The equation of state of the attractive Hubbard model on a chain with triangles, four-rings and four sites per cell

Spin-½ electrons move on an infinite one-dimensional lattice with sites A, B, C and D in each cell. Each cell's bonds, with the far end's cell offset in brackets, are of five types:
  α: A–B, A–C
  β: B–C
  γ: B–D, C–D
  δ: B–B(1), C–C(1)
  ζ: D–D(1)
Coordination numbers are 2 for A, 5 for B and C, and 4 for D.

  H = −Σ_bonds t T_ij + Σ_sites U d_i,

with T_ij = Σ_σ (c†_iσ c_jσ + h.c.), n_i = n_i↑ + n_i↓ and d_i = n_i↑ n_i↓. Here t = 1 and U = −4. Let e(n) be the ground-state energy per site at n electrons per site. What do bounds on it prove about the chemical potential, the charge gap at n = 5/4 and phase separation?

Bounds are rounded outwards (lower ones down, upper ones up), and the lines' intercepts down. Percentages come from the printed numbers.

Lower bounds come from Anderson's argument. In a symmetry-averaged state equivalent terms have equal means, so one cell of H − μ Σ n_i has the same mean as any cluster operator h with the same total coefficient for each type of term. That mean is at least the lowest level of h over all particle numbers, or the sum of these if several clusters share h. The equivalent sites are B ~ C. The coefficients are optimized on the sites A0 B0 C0 D0 (I) and B0 D0 B1 D1 (II), and then on B0 D0 A1 B1 C1 D1 B2 D2, there with T_ij and S_i·S_j allowed on further pairs (S_i the spin at i), in 8 s a point. Sites are named by position, so B1 is site B of cell 1. Upper bounds are from matrix-product states of bond dimension up to 56. The gap between the two is given relative to the energy that the upper bound gains over uncorrelated sites, filled at random so as to minimize just the on-site terms.

At n = 5/4, with sites numbered from 1 as listed, the coefficients on four sites, at μ = −1.32, round to
  h on I = −2(T_12 + T_13)/2 − T_23 − 0.16(T_24 + T_34)/2 − 4 d_1 − 2.01(d_2 + d_3)/2 + 1.32 n_1 − 0.26(n_2 + n_3)/2 − 0.02 n_4.
  h on II = −1.84(T_12 + T_34)/2 − 2 T_13 − T_24 − 5.99(d_1 + d_3)/2 − 4(d_2 + d_4)/2 + 2.9(n_1 + n_3)/2 + 1.34(n_2 + n_4)/2.
With 0, 1, 2, … electrons the lowest levels are about 0.00, −1.78, −4.18, −4.20, −4.248, −4.250, −4.259, −3.92, −3.93 on I; 0.00, −1.37, −3.72, −3.79, −4.836, −4.31, −4.829, −2.57, −1.51 on II. The proved minima give e ≥ [−4.2586 − 4.8364 − 1.32 × 5]/4 ≥ −3.924. A separate certificate, not shown, has less rounded coefficients, and its own minima over all particle numbers give −3.923.

The table's other lower bounds, including all those on 8 sites, come from separate certificates that are not shown. Unless stated otherwise, what follows uses the better lower bound in each row. Each certificate holds at every density, as a line of slope μ below e(n).
n | lower bound, 4 sites | lower bound, 8 sites | upper bound | uncorrelated sites | gap | the better bound's line
1/8 | −0.631 | −0.593 | −0.552 | −0.250 | 14% | −0.001 − 4.74n
1/4 | −1.262 | −1.173 | −1.030 | −0.500 | 27% | −0.295 − 3.514n
1/2 | −2.509 | −1.913 | −1.750 | −1.000 | 22% | −0.546 − 2.735n
3/4 | −3.149 | −2.562 | −2.339 | −1.500 | 27% | −0.777 − 2.381n
1 | −3.578 | −3.074 | −2.832 | −2.000 | 29% | −1.358 − 1.716n
5/4 | −3.923 | −3.469 | −3.257 | −2.500 | 28% | −1.659 − 1.448n
3/2 | −4.120 | −3.790 | −3.637 | −3.000 | 24% | −2.071 − 1.146n
13/8 | −4.093 | −3.917 | −3.780 | −3.250 | 26% | −2.642 − 0.785n
7/4 | −4.062 | −3.957 | −3.880 | −3.500 | 20% | −3.597 − 0.206n
Exactly, e(0) = 0 and e(2) = −4.

Since e is convex, its slopes on either side of n lie between those of any chords to a lower and a higher density. The best chords give:
  n = 1/8: μ ≥ (−0.593 − 0)/0.125 ≥ −4.75 and μ ≤ (−1.030 + 0.593)/0.125 ≤ −3.49
  n = 1/4: μ ≥ (−1.173 − 0)/0.25 ≥ −4.70 and μ ≤ (−2.339 + 1.173)/0.5 ≤ −2.33
  n = 1/2: μ ≥ (−1.913 + 1.030)/0.25 ≥ −3.54 and μ ≤ (−2.832 + 1.913)/0.5 ≤ −1.83
  n = 3/4: μ ≥ (−2.562 + 1.030)/0.5 ≥ −3.07 and μ ≤ (−3.637 + 2.562)/0.75 ≤ −1.43
  n = 1: μ ≥ (−3.074 + 1.750)/0.5 ≥ −2.65 and μ ≤ (−3.780 + 3.074)/0.625 ≤ −1.12
  n = 5/4: μ ≥ (−3.469 + 2.339)/0.5 ≥ −2.26 and μ ≤ (−3.780 + 3.469)/0.375 ≤ −0.82
  n = 3/2: μ ≥ (−3.790 + 2.832)/0.5 ≥ −1.92 and μ ≤ (−4 + 3.790)/0.5 ≤ −0.42
  n = 13/8: μ ≥ (−3.917 + 2.832)/0.625 ≥ −1.74 and μ ≤ (−4 + 3.917)/0.375 ≤ −0.22
  n = 7/4: μ ≥ (−3.957 + 3.637)/0.25 ≥ −1.28 and μ ≤ (−4 + 3.957)/0.25 ≤ −0.17
The charge gap at n = 5/4, the jump of the slope, is at most −0.82 + 2.26 = 1.44. Chords cannot show that it is positive.

If two densities coexist, e is linear between them. That rules out these pairs, and any that enclose them:
  0 and 1/2: mixed with weights 3/4 and 1/4, they have energy at least −0.479, but e(1/8) ≤ −0.552;
  1/8 and 3/4: mixed with weights 4/5 and 1/5, they have energy at least −0.987, but e(1/4) ≤ −1.030;
  1/4 and 5/4: mixed with weights 1/2 and 1/2, they have energy at least −2.321, but e(3/4) ≤ −2.339;
  1/2 and 13/8: mixed with weights 5/9 and 4/9, they have energy at least −2.804, but e(1) ≤ −2.832;
  3/4 and 7/4: mixed with weights 1/4 and 3/4, they have energy at least −3.609, but e(3/2) ≤ −3.637;
  5/4 and 2: mixed with weights 1/3 and 2/3, they have energy at least −3.823, but e(7/4) ≤ −3.880.

At a given μ the density minimizes e − μn. A line a + sn and a trial value Φ of e − μn then require a + (s − μ)n ≤ Φ.
  At μ = −4 the state with n = 1/8 reaches −0.052, so n ≥ (−0.052 + 0.001)/(−4.74 + 4) ≥ 0.06 and n ≤ (−0.052 + 0.546)/(−2.735 + 4) ≤ 0.40.
  At μ = −3 the state with n = 1/4 reaches −0.280, so n ≥ (−0.280 + 0.001)/(−4.74 + 3) ≥ 0.16 and n ≤ (−0.280 + 0.777)/(−2.381 + 3) ≤ 0.81.
  At μ = −2 the state with n = 3/4 reaches −0.839, so n ≥ (−0.839 + 0.546)/(−2.735 + 2) ≥ 0.39 and n ≤ (−0.839 + 2.071)/(−1.146 + 2) ≤ 1.45.
  At μ = −1 the state with n = 13/8 reaches −2.155, so n ≥ (−2.155 + 1.358)/(−1.716 + 1) ≥ 1.11 and n ≤ (−2.155 + 3.597)/(−0.206 + 1) ≤ 1.82.